Weighted clusters for a compass–Γ-type model on a six-coordinated tetragonal net, K = (−1, −1), Γ = 0.2

Spins 1/2 with Pauli matrices σ = (X, Y, Z) sit on an infinite six-coordinated tetragonal net. Its 3D cell has four sites (A1 to A4), and A3(0,−1,−1) is A3 shifted by (0,−1,−1) cells. Each cell's twelve bonds form two symmetry classes:
class 1, K₁ = −1: x-bonds A1–A3(0,−1,−1), A1–A3(0,−1,2), A2–A4(1,0,1), A2–A4(1,0,−2) (making chains)
class 2, K₂ = −1: y-bonds A1–A2, A1–A2(−1,0,0), A1–A4, A1–A4(0,−1,0), A2–A3, A2–A3(0,−1,0), A3–A4(0,0,−1), A3–A4(1,0,−1) (making a connected net)
H = Σ K σᵞᵢσᵞⱼ + Γ Σ (σᵅᵢσᵝⱼ + σᵝᵢσᵅⱼ) counts each bond once, with Γ = 0.2. Here γ is the bond's own axis, and α and β are the other two. Bound the ground-state energy per site, e.

Bounds are rounded outwards (lower ones down, upper ones up). Gaps and percentages come from the printed numbers.

Let k₁, k₂ be the means of ⟨σᵞσᵞ⟩ over each class and g₁, g₂ those of ⟨σᵅσᵝ + σᵝσᵅ⟩ over each class. Then e = −k₁ − 2k₂ + 0.2 g₁ + 0.4 g₂. One bond is diagonal in Bell states, with levels 1, 1, −1.4, −0.6. Term by term, e ≥ −3 × 1.4 = −4.2000.

Any state bounds e from above. These repeat a unit along the given cell vectors, perhaps with commuting or disjoint gates on top, so that interval arithmetic can evaluate them on the infinite lattice.
optimized unit | repeated by | e ≤
four unentangled spins | (1,0,0) (0,1,0) (0,0,1) | −2.0214
four spins with 12 commuting gates exp(−iθSᶻSᶻ), one a bond, in local axes | (1,0,0) (0,1,0) (0,0,1) | −2.1148
one 16-site cluster | (1,0,1) (0,1,2) (0,1,−2) | −2.0596
one 16-site cluster joined by four 4-site gates | (1,0,1) (1,0,−3) (0,1,1) | −2.0791

For Anderson's cluster bound, spread one cell's total couplings, −4 for k₁, −8 for k₂, 0.8 for g₁ and 1.6 for g₂, over the matching terms in a cluster, to make an operator W. Averaged over its symmetry copies, ⟨W⟩ = 4e in the ground state, so e ≥ λ/4 for its lowest eigenvalue λ. The weights can be tuned, and other terms added with weights that cancel over equivalent places, since neither changes that average. These are five of 38 clusters tried with tuned weights, each the best trade-off of bound and simplicity in its size range, except IV, picked as a weaker contrast:
I, A1 with four of its six neighbours: A1, A2, A4(0,−1,0), A3(0,−1,−1), A3(0,−1,2)
II, A1 with four of its six neighbours and two further sites: A1, A2, A4(0,−1,0), A3(0,−1,−1), A3(0,−1,2), A2(0,0,−1), A4(0,−1,1)
III, a class-1 bond with six of its ten neighbours: A1, A3(0,−1,−1), A2, A2(0,0,−1), A4(0,−1,0), A4(0,−1,−2), A2(−1,0,0), A2(0,−1,−1)
IV, a hexagon with two of its 24 neighbours: A1, A2, A3(0,−1,0), A1(0,0,1), A4(0,−1,1), A3(0,−1,2), A2(−1,0,0), A4(0,0,1)
V, a class-1 bond with eight of its ten neighbours: A1, A3(0,−1,−1), A2, A2(0,0,−1), A4(0,−1,0), A4(0,−1,−2), A2(−1,0,0), A2(0,−1,−1), A1(0,0,−3), A3(0,−1,2)

The table has certified lower bounds on e, with the number of free weights in brackets. The gap is from a row's best bound to the best trial state's energy, relative to that energy's magnitude, 2.1148.
cluster | sites | bonds by class | equal weights | tuned weights | added pair terms | added four-site terms | gap | seconds
I | 5 | 2+2 | −2.5260 | none free | −2.4700 (3) | none free | 17% | <0.1
II | 7 | 2+4 | −2.6693 | −2.4140 (2) | −2.3795 (28) | not run | 13% | 0.4
III | 8 | 1+6 | −2.4004 | −2.4004 (4) | −2.4002 (26) | not run | 13% | 0.2
IV | 8 | 3+6 | −2.4968 | −2.4268 (6) | −2.3792 (42) | not run | 13% | 0.8
V | 10 | 3+6 | −2.3953 | −2.2984 (6) | not run | not run | 8.7% | 1
On V, tuned weights close 35% of the gap from −2.3953.

Number the sites of V from 1 to 10. Each row's terms share its weight evenly.
for | terms | equal weight | mean in a ground state of that W | tuned weight
k₁ | 1–2 | −4/3 | 0.200 | −2.12
k₁ | 1–10, 2–9 | −8/3 | 0.396 | −1.88
k₂ | 1–3, 2–4 | −8/3 | 0.873 | −2.67
k₂ | 1–5, 2–6 | −8/3 | 0.873 | −2.66
k₂ | 1–7, 2–8 | −8/3 | 0.873 | −2.67
g₁ | 1–2 | 4/15 | −0.167 | 0.73
g₁ | 1–10, 2–9 | 8/15 | −1.230 | 0.07
g₂ | 1–3, 2–4 | 8/15 | −0.357 | 0.53
g₂ | 1–5, 2–6 | 8/15 | −0.357 | 0.53
g₂ | 1–7, 2–8 | 8/15 | −0.357 | 0.54
Equal weights let g₁ be −1.230 on 1–10 but −0.167 on the equivalent 1–2. Tuning gives these two terms the weights 0.035 and 0.73, and both means become −0.516 in a mixture of the tuned W's lowest states. With these rounded weights, interval Cholesky factorization proves W ≥ −9.1936, so e ≥ −2.2984.

So −2.2984 ≤ e ≤ −2.1148, which is 0.0934 to 0.2770 below the unentangled state's −2.0214. Diagonalizing 16 sites with periods (1,0,1) (0,1,2) (0,1,−2) gives an uncertified −2.1237.
uncertified mean | optimum of cluster V | best trial state | difference × coefficient in e
k₁ | 0.3647 | 0.1295 | 0.2352
k₂ | 0.8266 | 0.9378 | −0.2224
g₁ | −0.5160 | −0.2715 | 0.0489
g₂ | −0.4431 | −0.1387 | 0.1218
The last column adds up to 0.1835, which differs from cluster V's gap of 0.1836 owing to rounding.

Retuning cluster III, without added terms, at other values of Γ gives these bounds, beside its uncertified means:
Γ | e ≥ | k₁ | k₂ | g₁ | g₂
−0.4 | −2.8227 | 0.56 | 0.62 | 1.22 | 0.66
−0.2 | −2.4004 | 0.50 | 0.80 | 0.81 | 0.37
0 | −2.2361 | 0.45 | 0.89 | 0.00 | 0.00
0.4 | −2.8227 | 0.56 | 0.62 | −1.22 | −0.66
0.6 | −3.3749 | 0.60 | 0.52 | −1.29 | −0.80
1 | −4.5726 | 0.64 | 0.44 | −1.28 | −0.89
Used as a trial state at another Γ, the original ground state has energy e + (g₁ + 2g₂)(Γ − 0.2), which can't be below that row's bound. Since e ≤ −2.1148, Γ = 1 gives g₁ + 2g₂ ≥ (−4.5726 + 2.1148)/0.8 ≥ −3.073 and Γ = 0 gives g₁ + 2g₂ ≤ (−2.2361 + 2.1148)/(−0.2) ≤ 0.607.